Choosing moments to bound the energy of a C₁₀H₁₀ hydrocarbon with one triangle in the Hubbard model

The molecule is C₁₀H₁₀, with the SMILES C=CC(=C)C(=C)C1=CC1=C. Its 10 carbons, numbered in that order, have one π orbital each, and the 10 bonds are 1–2–3–4, 5–6, 7–8–9–10, 3–5, 5–7 and 7–9. The Hamiltonian is H = −t Σ hᵢⱼ + U Σ nᵢ↑nᵢ↓, where hᵢⱼ = Σσ (c†ᵢσ cⱼσ + h.c.) hops along a bond. Here t = 1 and U = 4, so energies are in units of t.

E₀ is the lowest energy of this finite lattice model with 10 π electrons. Which of 11 families of constraints raise a lower bound on it most cheaply?

Bounds are rounded outwards (lower ones down, upper ones up), and in the table of candidates, shares between 1.5% and 2% are rounded down. Unless stated otherwise, gaps and percentages come from the printed numbers.

The Hückel levels are −2.417, −1.846, −1.055, −0.549, −0.271, 0.467, 0.729, 1.304, 1.513 and 2.126, so 10 free electrons close a shell below a gap of 0.738, at a total of −12.28. With the interaction, the best determinant found, which breaks spin symmetry with |n↑ − n↓| up to 0.88, gives E₀ ≤ −4.2823, and a Lanczos vector of spin 0 over 63,504 determinants gives E₀ ≤ −5.4955. Their difference, 1.2132, serves as the correlation energy.

A ground state makes the matrix ⟨A†B⟩ positive semidefinite for A, B in any list of operators, and has ⟨A†(Σnᵢ − 10)⟩ = 0, so the least ⟨H⟩ under these conditions is a lower bound. The first list has 1, cᵢσ, nᵢ, nᵢ↑nᵢ↓, cᵢ↑cᵢ↓, the spins Sᵢ and their adjoints. Averaging over spin rotations leaves 335 unknown moments, and the bound is −11.9712. No state has the optimal moments found. They make atom 3 empty, single and double with probabilities p₀ = 0.000, p₁ = 1.000 and p₂ = 0.000, for which Cauchy–Schwarz limits √(⟨h₂₃⟩² + ⟨h₃₄⟩² + ⟨h₃₅⟩²) to √(8p₁)(√p₀ + √p₂) = 0.00, yet they have √(0.828² + 1.658² + 0.738²) = 1.99.

At atom 3 the equations of motion are
  [c₃↑, H] = −c₂↑ − c₄↑ − c₅↑ + 4n₃↓c₃↑,
  [n₃↓c₃↑, H] = 4n₃↓c₃↑ − (n₃↓c₂↑ − S⁻₃c₂↓ + c†₂↓c₃↑c₃↓) − (n₃↓c₄↑ − S⁻₃c₄↓ + c†₄↓c₃↑c₃↓) − (n₃↓c₅↑ − S⁻₃c₅↓ + c†₅↓c₃↑c₃↓).
They suggest some of these 11 candidates, each taken together with adjoints, spin-rotated images and i ↔ j:
- Hubbard operators: nᵢ↓cᵢ↑ on the 10 atoms
- singlet pairs: cᵢ↑cⱼ↓ − cᵢ↓cⱼ↑ on the 10 bonds
- triplet pairs: cᵢ↑cⱼ↑ on the 10 bonds
- spin-dressed electrons: Sᶻᵢcⱼ↑ + S⁻ᵢcⱼ↓ on the 10 bonds
- charge-dressed electrons: nᵢcⱼ↑ on the 10 bonds
- pair-dressed holes: c†ⱼ↓cᵢ↑cᵢ↓ on the 10 bonds
- electron triples: cᵢ↑cᵢ↓cⱼ↑ on the 10 bonds
- exchange operators: Sᵢ·Sⱼ on the 10 bonds
- distant spin dressings: Sᶻᵢcₖ↑ + S⁻ᵢcₖ↓ on the 11 pairs i, k two bonds apart
- distant pair dressings: c†ₖ↓cᵢ↑cᵢ↓ on the 11 pairs i, k two bonds apart
- three-site density matrices: ρ ⪰ 0 on the 12 connected triples

Each round tries every candidate left. The table gives the share of the remaining gap that it closes, and in brackets the moments that it adds. Of those that close at least 2% and a third of the round's largest share, the best per added moment is kept. A row ends when its family is kept, and too large means over 3500 moments. Nothing tried in round 6 reaches 2%, so we stop there. Figures for sets whose bounds aren't printed use unrounded values.

candidate | round 1 | round 2 | round 3 | round 4 | round 5 | round 6
Hubbard operators | 85% (135)
singlet pairs | 60% (145) | 1.6% (125) | 0% (125) | 6% (86) | 1.9% (86) | 1% (86)
triplet pairs | 0% (45) | 0% (45) | 0% (45) | 0% (31) | 0% (31) | 0% (31)
spin-dressed electrons | 0% (356) | 68% (480)
charge-dressed electrons | 67% (354) | 23% (478) | 11% (734) | 15% (592) | 20% (840) | too large
pair-dressed holes | 57% (332) | 11% (472) | 11% (728) | 23% (592)
electron triples | 0% (239) | 0% (219) | <0.1% (205) | 1% (124) | 2% (124) | 1% (124)
exchange operators | 0% (202) | 0% (202) | <0.1% (199) | 0% (141) | 0% (141) | 0% (139)
distant spin dressings | 0% (412) | 25% (543) | 56% (857) | 29% (813) | 31% (1071)
distant pair dressings | 1% (384) | 2% (538) | 2% (848) | 5% (782) | 7% (1074) | too large
three-site density matrices | 82% (879) | 43% (816) | 46% (680)

round | added | moments | largest block | seconds for the kept set | E₀ ≥ | gap/correlation energy
1 | Hubbard operators | 470 | 20 | 0.2 | −6.4437 | 78%
2 | spin-dressed electrons | 950 | 40 | 1.3 | −5.7997 | 25%
3 | three-site density matrices | 1630 | 40 | 5.1 | −5.6610 | 14%
4 | pair-dressed holes | 2222 | 60 | 6.9 | −5.6235 | 11%
5 | distant spin dressings | 3293 | 82 | 20 | −5.5839 | 7.3%

The spin-dressed electrons work together with the Hubbard operators: they raise the bound by under 0.001 in round 1, but by 0.6440 in round 2. Once the Hubbard operators are in, the gain from three-site density matrices falls from 5.322 to 0.412. Leaving one family out of the final set multiplies its gap by 5.0 (Hubbard operators), 3.1 (spin-dressed electrons), 1.33 (three-site density matrices), 1.32 (pair-dressed holes) and 1.45 (distant spin dressings).

Here are some uncertified moments of the optima found, beside the trial state's. Spin correlations are left out where the energy needn't fix them yet.

moment | round 1 | round 2 | round 5 | trial state
⟨n₁⟩ | 0.998 | 1.001 | 1.000 | 1.000
⟨n₂⟩ | 1.002 | 1.002 | 1.001 | 1.000
⟨n₃⟩ | 1.004 | 1.003 | 1.001 | 1.000
⟨n₄⟩ | 0.998 | 1.002 | 1.001 | 1.000
⟨n₅⟩ | 1.015 | 1.004 | 1.004 | 1.002
⟨n₁↑n₁↓⟩ | 0.061 | 0.069 | 0.074 | 0.074
⟨n₂↑n₂↓⟩ | 0.094 | 0.097 | 0.098 | 0.097
⟨n₃↑n₃↓⟩ | 0.112 | 0.116 | 0.118 | 0.116
⟨n₄↑n₄↓⟩ | 0.051 | 0.064 | 0.070 | 0.073
⟨n₅↑n₅↓⟩ | 0.118 | 0.118 | 0.121 | 0.120
⟨h₁₂⟩ | 1.253 | 1.273 | 1.309 | 1.323
⟨h₂₃⟩ | 0.865 | 0.764 | 0.691 | 0.658
⟨h₃₄⟩ | 1.119 | 1.163 | 1.199 | 1.237
⟨h₃₅⟩ | 0.777 | 0.721 | 0.695 | 0.626
⟨h₅₆⟩ | 1.121 | 1.092 | 1.147 | 1.208
⟨S₁·S₂⟩ | – | −0.541 | −0.547 | −0.557
⟨S₂·S₃⟩ | – | −0.250 | −0.154 | −0.142
⟨S₃·S₄⟩ | – | −0.471 | −0.466 | −0.487
⟨S₃·S₅⟩ | – | −0.233 | −0.138 | −0.120

The mean occupations per one-electron orbital, each rounded on its own, are:

level | round 1 | round 2 | round 5 | trial state
−2.417 | 1.933 | 1.852 | 1.844 | 1.840
−1.846 | 1.886 | 1.833 | 1.817 | 1.805
−1.055 | 1.735 | 1.737 | 1.733 | 1.722
−0.549 | 1.488 | 1.569 | 1.592 | 1.604
−0.271 | 1.323 | 1.454 | 1.510 | 1.547
0.467 | 0.615 | 0.550 | 0.484 | 0.436
0.729 | 0.472 | 0.388 | 0.343 | 0.342
1.304 | 0.251 | 0.225 | 0.242 | 0.246
1.513 | 0.197 | 0.249 | 0.278 | 0.290
2.126 | 0.101 | 0.142 | 0.160 | 0.168

With the multipliers checked in interval arithmetic, the families kept give −5.5839 ≤ E₀ ≤ −5.4955. For other values of U, here is the bracket with the first list and Hubbard operators, and the share of it that one more family closes.

U | 1 | 2 | 8 | 16
E₀ ≤ | −9.941 | −8.061 | −3.131 | −1.627
E₀ ≥ | −10.082 | −8.521 | −4.199 | −2.369
singlet pairs | 0% | 0% | 5% | 7%
triplet pairs | 0% | 0% | 0% | 0%
spin-dressed electrons | 68% | 69% | 70% | 73%
charge-dressed electrons | 34% | 28% | 21% | 18%
pair-dressed holes | 22% | 16% | 9% | 5%
electron triples | 0% | 0% | 0% | 0%
exchange operators | 0% | 0% | 0% | 0%
distant spin dressings | 41% | 33% | 17% | 9%
distant pair dressings | 12% | 6% | 1% | 0.1%
three-site density matrices | 31% | 40% | 47% | 50%